Ising triangular-lattice fragment of seven spins with a uniform cavity mode

With Pauli matrices X, Y, Z, and no cut-off on the quanta, whose energy is the unit,
H = h + a†a + gV(a + a†), g = 0.3,
h = 0.5(X₁ + X₂ + X₃ + X₄ + X₅ + X₆ + X₇) + 0.5(Z₁Z₂ + Z₂Z₃ + Z₂Z₄ + Z₃Z₄ + Z₄Z₅ + Z₅Z₆ + Z₆Z₇),
V = X₁ + X₂ + X₃ + X₄ + X₅ + X₆ + X₇.
Enclose the lowest energy E.

Bounds are rounded outwards (lower ones down, upper ones up). Gaps come from the printed numbers.

h has the lowest level −4.251. With |A|² = A†A, dropping |a + gV|² leaves h − 0.09V² ≥ −8.205, where
V² = 7 + 2(X₁X₂ + X₁X₃ + X₁X₄ + X₁X₅ + X₁X₆ + X₁X₇ + X₂X₃ + X₂X₄ + X₂X₅ + X₂X₆ + X₂X₇ + X₃X₄ + X₃X₅ + X₃X₆ + X₃X₇ + X₄X₅ + X₄X₆ + X₄X₇ + X₅X₆ + X₅X₇ + X₆X₇).
The bound ignores the commutators
C = [h, V] = i(Y₁Z₂ + Z₁Y₂ + Y₂Z₃ + Z₂Y₃ + Y₂Z₄ + Z₂Y₄ + Y₃Z₄ + Z₃Y₄ + Y₄Z₅ + Z₄Y₅ + Y₅Z₆ + Z₅Y₆ + Y₆Z₇ + Z₆Y₇),
D = [V, C] = 4(Y₁Y₂ − Z₁Z₂ + Y₂Y₃ − Z₂Z₃ + Y₂Y₄ − Z₂Z₄ + Y₃Y₄ − Z₃Z₄ + Y₄Y₅ − Z₄Z₅ + Y₅Y₆ − Z₅Z₆ + Y₆Y₇ − Z₆Z₇),
C†C = 14 + 2(X₁X₂ + Y₁Y₃ + Z₁Z₃ + Y₁Y₄ + Z₁Z₄ + X₂X₃ + Y₂Y₃ + Z₂Z₃ + X₂X₄ + Y₂Y₄ + Z₂Z₄ + Y₂Y₅ + Z₂Z₅ + X₃X₄ + Y₃Y₄ + Z₃Z₄ + Y₃Y₅ + Z₃Z₅ + X₄X₅ + Y₄Y₆ + Z₄Z₆ + X₅X₆ + Y₅Y₇ + Z₅Z₇ + X₆X₇) + 2(Y₁Z₂Y₃Z₄ + Y₁Z₂Z₃Y₄ + Z₁Y₂Y₃Z₄ + Z₁Y₂Z₃Y₄ + Y₁Z₂Y₄Z₅ + Y₁Z₂Z₄Y₅ + Z₁Y₂Y₄Z₅ + Z₁Y₂Z₄Y₅ + Y₁Z₂Y₅Z₆ + Y₁Z₂Z₅Y₆ + Z₁Y₂Y₅Z₆ + Z₁Y₂Z₅Y₆ + Y₁Z₂Y₆Z₇ + Y₁Z₂Z₆Y₇ + Z₁Y₂Y₆Z₇ + Z₁Y₂Z₆Y₇ + Y₂Z₃Y₄Z₅ + Y₂Z₃Z₄Y₅ + Z₂Y₃Y₄Z₅ + Z₂Y₃Z₄Y₅ + Y₂Z₃Y₅Z₆ + Y₂Z₃Z₅Y₆ + Z₂Y₃Y₅Z₆ + Z₂Y₃Z₅Y₆ + Y₂Z₃Y₆Z₇ + Y₂Z₃Z₆Y₇ + Z₂Y₃Y₆Z₇ + Z₂Y₃Z₆Y₇ + Y₂Z₄Y₅Z₆ + Y₂Z₄Z₅Y₆ + Z₂Y₄Y₅Z₆ + Z₂Y₄Z₅Y₆ + Y₂Z₄Y₆Z₇ + Y₂Z₄Z₆Y₇ + Z₂Y₄Y₆Z₇ + Z₂Y₄Z₆Y₇ + Y₃Z₄Y₅Z₆ + Y₃Z₄Z₅Y₆ + Z₃Y₄Y₅Z₆ + Z₃Y₄Z₅Y₆ + Y₃Z₄Y₆Z₇ + Y₃Z₄Z₆Y₇ + Z₃Y₄Y₆Z₇ + Z₃Y₄Z₆Y₇ + Y₄Z₅Y₆Z₇ + Y₄Z₅Z₆Y₇ + Z₄Y₅Y₆Z₇ + Z₄Y₅Z₆Y₇).

Eigenstates have ⟨[H, Va]⟩ = ⟨(C − V)a − gV²⟩ = 0. Adding cg times this and its adjoint turns the square into |a + g(1 − c)V − gcC|², and leaves h − g²[(1 + c²)V² − c(1 − c)D + c²C†C]. Its lowest level, a lower bound on E for any c, is at least −8.192 at c = 0.02, −8.187 at 0.03, −8.184 at 0.05, −8.202 at 0.1 and −8.261 at 0.15 (near the best of eleven values tried, 60 ms in all). For c = 0.05 the operator is
h − 0.090225V² + 0.004275D − 0.000225C†C.

The adiabatic bound works with the coordinate q = (a + a†)/2 instead. The zero-point energy of an oscillator of frequency κ gives a†a ≥ (1 − κ²)q² − (1 − κ)/2, and what is left can be minimized at each q. The lowest level of h + 0.6qV is concave in q, so it lies above its chords, and its slope is at most 4.2 in size. At q = −2.8, −2.4, …, 2.8 it is at least −8.604, −7.004, −5.456, −4.029, −2.953, −2.522, −3.091, −4.252, −5.708, −7.268, −8.873, −10.501, −12.144, −13.795, −15.452. With κ = 0.05 the worst piece is −3.889 − 4.1275q + 0.9975q² − 0.475, at q ≈ 2.069, so E ≥ −8.634. A finer and wider grid gives −8.633 at κ = 0.05, and a coherent state at q = 2.1 gives E ≤ −8.145.

Ritz gives −5.657 with 1 quantum, −6.510 with 2, −7.453 with 4, −8.071 with 8 and −8.152866 with 16. From below, E ≥ x if every 128×128 pivot Fₙ = h + n − x − (n + 1)g²VFₙ₊₁⁻¹V is positive, where a completed square shows Fₙ ≥ n/2 for large n. With that and Ritz at 38 quanta, E is in [−8.1528934, −8.1528933] (0.7 s). Relative to the shift from h's level (≈ 3.90) the gaps are 1.3% (square), 0.80% (commutator) and 12% (adiabatic).

uncertified means | h | V² | D | C†C
lowest level at c = 0 | −3.97 | 47.00 | 9.26 | 27.50
at c = 0.05 | −3.95 | 47.26 | 8.65 | 27.60
Ritz state, with ⟨a†a⟩ ≈ 4.2 | −3.91 | 47.60 | 7.68 | 27.96

As g varies, with the lower bounds on the left:
g | square | commutator (c) | adiabatic (κ) | E | coherent state
0.075 | −4.463 | −4.457 (0.1) | −4.754 (0.55) | [−4.448, −4.447] | −4.441
0.15 | −5.147 | −5.130 (0.1) | −5.530 (0.25) | [−5.106, −5.105] | −5.092
0.225 | −6.383 | −6.363 (0.05) | −6.793 (0.1) | [−6.330, −6.329] | −6.319
0.3 | −8.205 | −8.184 (0.05) | −8.633 (0.05) | [−8.153, −8.152] | −8.145
0.45 | −13.590 | −13.574 (0.03) | −14.050 (0.05) | [−13.553, −13.552] | −13.549
0.6 | −21.245 | −21.234 (0.02) | −21.718 (0) | [−21.219, −21.218] | −21.214